A Schur complement for the Ising model in a tilted field on a triangle

The bonds ⟨ij⟩ are 1–2, 1–3, 2–3. With Pauli matrices, H = Σ J ZᵢZⱼ − Σ h Xᵢ − Σ b Zᵢ. Enclose the lowest eigenvalue E₀ for
  (a) J = 1; h = 3; b = 1
  (b) J = −1; h = 2; b = 2
  (c) J = 1; h = 2; b = 3
  (d) J = 1; h = 2; b = 1

Bounds, including intermediate ones, are rounded outwards (lower ones down, upper ones up). Percentages come from the rounded numbers as printed.

(a) No off-diagonal element is positive, so by Perron–Frobenius some ground state is nonnegative and has every symmetry. Up to the site permutations (1 2 3) and (1 2), the amplitudes (with their weights) are ψ₁ on ↑↑↑ (1), ψ₂ on ↓↑↑ (3), ψ₃ on ↓↓↑ (3), ψ₄ on ↓↓↓ (1). The weight w counts the configurations that share an amplitude. H is symmetric for the squared norm Σ wψ², and ⟨H⟩ = Σ wψ(Hψ)/Σ wψ². On the amplitudes, H acts as
  (Hψ)₁ = −9ψ₂
  (Hψ)₂ = −3ψ₁ − 2ψ₂ − 6ψ₃
  (Hψ)₃ = −6ψ₂ − 3ψ₄
  (Hψ)₄ = −9ψ₃ + 6ψ₄

Single out ψ₂, which has the lowest diagonal entry. Call its index a, and write Hₐₖ for the coefficient of ψₖ in (Hψ)ₐ. The block Q of the other amplitudes has no positive off-diagonal element. So for any positive vector u, it exceeds the diagonal matrix of the ratios dₖ = (Qu)ₖ/uₖ by a sum of squares. Eliminating those amplitudes then proves H ≥ E, if E is below every dₖ and Σₖ HₐₖHₖₐ/(dₖ − E) ≤ Hₐₐ − E. With u = (1, …, 1) the ratios are 0, −3, −3, and E = −9.93 passes:
  27/(0 + 9.93) + 36/(−3 + 9.93) ≤ 7.9139 ≤ −2 + 9.93 = 7.93.

For an upper bound, ψ = (9, 9, 7, 4) has Hψ = (−81, −87, −66, −39) and ⟨H⟩ = (−729 − 2349 − 1386 − 156)/(81 + 243 + 147 + 16) = −4620/487 ≤ −9.4866. Second-order perturbation theory, Hₐₐ − Σₖ HₐₖHₖₐ/(Hₖₖ − Hₐₐ), gives −2 − 27/2 − 18 = −33.5, provably too low.

Hence −9.93 ≤ E₀ ≤ −9.4866, a gap of 5.9% of the trial energy's depth below the best unsymmetrized configuration (at −2). Numerically (uncertified) E₀ ≈ −9.4911, so the lower bound has 99% of the slack.

(b) Now
  (Hψ)₁ = −9ψ₁ − 6ψ₂
  (Hψ)₂ = −2ψ₁ − ψ₂ − 4ψ₃
  (Hψ)₃ = −4ψ₂ + 3ψ₃ − 2ψ₄
  (Hψ)₄ = −6ψ₃ + 3ψ₄

Single out ψ₁. With u = (1, …, 1) the ratios are −5, −3, −3, and E = −11.07 passes:
  12/(−5 + 11.07) ≤ 1.9770 ≤ −9 + 11.07 = 2.07.

With u = (2, 1, 1) the ratios are −3, −7, −3, and E = −10.59 passes:
  12/(−3 + 10.59) ≤ 1.5811 ≤ −9 + 10.59 = 1.59.

For an upper bound, ψ = (24, 6, 2, 1) has Hψ = (−252, −62, −20, −9) and ⟨H⟩ = (−6048 − 1116 − 120 − 9)/(576 + 108 + 12 + 1) = −429/41 ≤ −10.4634. Second-order perturbation theory gives −9 − 3/2 = −10.5, within the bounds.

Hence −10.59 ≤ E₀ ≤ −10.4634, a gap of 8.7% of the trial energy's depth below the best unsymmetrized configuration (at −9). Numerically E₀ ≈ −10.4648, so the lower bound has 99% of the slack.

(c) Now
  (Hψ)₁ = −6ψ₁ − 6ψ₂
  (Hψ)₂ = −2ψ₁ − 4ψ₂ − 4ψ₃
  (Hψ)₃ = −4ψ₂ + 2ψ₃ − 2ψ₄
  (Hψ)₄ = −6ψ₃ + 12ψ₄

Single out ψ₁. With u = (1, …, 1) the ratios are −8, −4, 6, and E = −10.63 passes:
  12/(−8 + 10.63) ≤ 4.5628 ≤ −6 + 10.63 = 4.63.

With u = (5, 2, 1) the ratios are −28/5, −9, 0, and E = −9.27 passes:
  12/(−28/5 + 9.27) ≤ 3.2698 ≤ −6 + 9.27 = 3.27.

For an upper bound, ψ = (15, 8, 3, 1) has Hψ = (−138, −74, −28, −6) and ⟨H⟩ = (−2070 − 1776 − 252 − 6)/(225 + 192 + 27 + 1) = −4104/445 ≤ −9.2224. Second-order perturbation theory gives −6 − 6 = −12, provably too low.

Hence −9.27 ≤ E₀ ≤ −9.2224, a gap of 1.5% of the trial energy's depth below the best unsymmetrized configuration (at −6). Numerically E₀ ≈ −9.2237, so the lower bound has 97% of the slack.

(d) Now
  (Hψ)₁ = −6ψ₂
  (Hψ)₂ = −2ψ₁ − 2ψ₂ − 4ψ₃
  (Hψ)₃ = −4ψ₂ − 2ψ₄
  (Hψ)₄ = −6ψ₃ + 6ψ₄

Single out ψ₂. With u = (1, …, 1) the ratios are 0, −2, 0, and E = −6.96 passes:
  12/(0 + 6.96) + 16/(−2 + 6.96) ≤ 4.9500 ≤ −2 + 6.96 = 4.96.

With u = (5, 4, 2) the ratios are 0, −1, −6, and E = −6.65 passes:
  12/(0 + 6.65) + 16/(−1 + 6.65) ≤ 4.6364 ≤ −2 + 6.65 = 4.65.

For an upper bound, ψ = (9, 10, 7, 3) has Hψ = (−60, −66, −46, −24) and ⟨H⟩ = (−540 − 1980 − 966 − 72)/(81 + 300 + 147 + 9) = −1186/179 ≤ −6.6256. Second-order perturbation theory gives −2 − 6 − 8 = −16, provably too low.

Hence −6.65 ≤ E₀ ≤ −6.6256, a gap of 0.53% of the trial energy's depth below the best unsymmetrized configuration (at −2). Numerically E₀ ≈ −6.6283, so the lower bound has 89% of the slack.